The 4pσ level of SN²²⁺ at R = 2 bohr

An electron in ℝ³ has H = −½Δ − 16/r_A − 7/r_B in atomic units, with A and B fixed 2 apart. In ξ = (r_A+r_B)/2 and η = (r_B−r_A)/2, 4pσ has axial angular momentum m = 0, 2 nodes in ξ and one node in η. We enclose the 4pσ eigenvalue E.

Bounds are rounded outwards (lower ones down, upper ones up). Gaps and percentages come from the printed numbers, unless stated otherwise.

At R = 0 the level is the 4p state of charge 23, at −529/32. 3sσ and 4pσ never cross, so at large R they end at −128/9 (n = 3 on A) and −8 (n = 4 on A), 4pσ with parabolic numbers n₁ = 2, n₂ = 1.

With E = −(1/2)p², 2r_Ar_B(H−E) splits into
X = −∂(ξ²−1)∂ + p²(ξ²−1) − 46ξ on ξ > 1 and Y = −∂(1−η²)∂ + p²(1−η²) − 18η on |η| < 1.
Let α be X's third eigenvalue, and β Y's second. Both grow with p, and they cancel at the p of 4pσ. So any p and λ with α ≥ λ ≥ −β prove E ≥ −(1/2)p², and the reverse inequalities prove the reverse.

For a lower bound take p = 4.67 and λ = −10.7, and put ν = 46/2p = 2300/467 and x = 9.34(ξ−1). Expand in Laguerre functions, f = e^(−x/2) Σ cₖLₖ(x). X is the diagonal 18.68(k+1/2) − ν(ν−1) − 46, plus D†D with D = x d/dx + x/2 − 1833/467. D†D is a sum of squares that link neighbouring k. Dropping the squares that reach k ≥ 4 can only lower X + 10.7. It leaves a diagonal tail ≥ 29.4 and this form, exact in the proof and rounded here:
−45.29c₀² − 26.61c₁² − 7.931c₂² + 10.75c₃² + (3.925c₀ + c₁)² + (2.925c₁ + 2c₂)² + (1.925c₂ + 3c₃)².
Gaussian elimination, here and below on the exact form, gives the pivots −29.9 (c₀), −16.5 (c₁), 1.84 (c₂), 1.66 (c₃). Each negative one counts an eigenvalue under λ, and with 2 negative pivots, α ≥ −10.7.

On series Σ (2l+1)uₗPₗ(η) of Legendre polynomials, Y − 10.7 has the form Σ [(2l+1)(l²+l−28.7)uₗ² + 18(l+1)(uₗ−uₗ₊₁)² + 21.8089(l+1)(l+2)(uₗ−uₗ₊₂)²/(2l+3)]. Dropping the squares that reach l ≥ 9 leaves a tail ≥ 61.3 and this symmetric 9×9 band matrix:
l | diagonal | to l+1 | to l+2 | pivot
0 | 3.839 | −18 | −14.54 | 3.84
1 | 0.07068 | −36 | −26.17 | −84.3
2 | 28.43 | −54 | −37.39 | 102
3 | 83.73 | −72 | −48.46 | 87.3
4 | 180.6 | −90 | −59.48 | 93.6
5 | 331.2 | −108 | −70.46 | 111
6 | 547.8 | −126 | −81.42 | 174
7 | 750.0 | −144 | – | 352
8 | 961.5 | – | – | 731
With one negative pivot, β ≥ 10.7 and E ≥ −(1/2)(4.67)² ≥ −10.905.

For an upper bound keep every square, but set the coefficients with k ≥ 4 or l ≥ 9 to zero, which can only raise α and β. At p = 4.65, λ = −10.8 and ν = 460/93, X + 10.8 gives
−45.42c₀² − 26.82c₁² − 8.219c₂² + 10.38c₃² + (3.946c₀ + c₁)² + (2.946c₁ + 2c₂)² + (1.946c₂ + 3c₃)² + (0.9462c₃)²,
with pivots −29.8 (c₀), −16.6 (c₁), 1.66 (c₂), −0.281 (c₃), so α < −10.8. Y − 10.8 gives Σ [(2l+1)(l²+l−28.8)uₗ² + 18(l+1)(uₗ−uₗ₊₁)² + 21.6225(l+1)(l+2)(uₗ−uₗ₊₂)²/(2l+3)]:
l | diagonal | to l+1 | to l+2 | pivot
0 | 3.615 | −18 | −14.42 | 3.62
1 | −0.453 | −36 | −25.95 | −90.1
2 | 27.48 | −54 | −37.07 | 99.0
3 | 82.40 | −72 | −48.05 | 84.5
4 | 178.8 | −90 | −58.97 | 88.1
5 | 329.1 | −108 | −69.86 | 92.5
6 | 545.3 | −126 | −80.72 | 78.1
7 | 839.4 | −144 | – | −190
8 | 1224 | – | – | 2111
With 2 negative pivots, β < 10.8 and E < −10.811.

Keeping N Laguerre and L Legendre terms, and tuning p, gives these bounds on E. The spreads are the distances between the two bounds on α, and on β, at the true p.
N | L | α spread | β spread | lower | upper | gap/(−E) | time
0 | 0 | – | – | −24.3 | none | – | 6 ms
4 | 3 | 0.06 | 28 | −17.1 | −8.7 | 78% | 7 ms
4 | 5 | 0.06 | 6 | −11.9 | −10.3 | 15% | 8 ms
4 | 7 | 0.06 | 1 | −11.07 | −10.79 | 2.6% | 8 ms
4 | 9 | 0.06 | 0.03 | −10.847 | −10.826 | 0.19% | 7 ms
5 | 11 | 2×10⁻⁶ | 0.0002 | −10.831790 | −10.831741 | 0.00045% | 8 ms
5 | 13 | 2×10⁻⁶ | 7×10⁻⁷ | −10.83174524 | −10.83174469 | 5.1×10⁻⁶% | 7 ms
The first row, with no squares, solves 10p + 23/p − 529/p² = 62. With long cuts but one whole group of squares omitted, the bound is −17.6 without 18(1−η) (62% too low), −15.2 without p²(1−η²) (40% too low) and −12.6 without D†D (16% too low).

Uncertified, the eigenfunctions of X and Y for 4pσ have ⟨ξ⟩ = 1.560, ⟨ξ²⟩ = 2.654, ⟨η⟩ = 0.663 and ⟨η²⟩ = 0.496. So ⟨1/r_A⟩ = (1.560 + 0.663)/(2.654 − 0.496) = 1.03, ⟨1/r_B⟩ = (1.560 − 0.663)/(2.654 − 0.496) = 0.416. Their unrounded values give ⟨−½Δ⟩ = 8.57 and, by the virial theorem, dE/dR = 1.1.

Going through the united atom's n = 4 shell, cuts that reach a gap of 0.01% before rounding give:
level | ξ, η nodes | p | N | L | E
4sσ | 3, 0 | 4.5 | 5 | 9 | [−10.262, −10.261]
4pσ | 2, 1 | 4.7 | 5 | 10 | [−10.833, −10.831]
4pπ | 2, 0 | 4.6 | 5 | 9 | [−10.506, −10.505]
4dσ | 1, 2 | 5.1 | 4 | 10 | [−12.913, −12.912]
4dπ | 1, 1 | 4.8 | 4 | 10 | [−11.297, −11.296]
4dδ | 1, 0 | 4.7 | 4 | 8 | [−10.823, −10.821]
4fσ | 0, 3 | 6.2 | 3 | 13 | [−19.247, −19.246]
4fπ | 0, 2 | 5.4 | 3 | 10 | [−14.358, −14.356]
4fδ | 0, 1 | 4.9 | 3 | 9 | [−11.970, −11.968]
4fφ | 0, 0 | 4.7 | 3 | 8 | [−11.235, −11.234]
This proves 4fσ < 4fπ < 4dσ < 4fδ < 4dπ < 4fφ < 4pσ < 4dδ < 4pπ < 4sσ.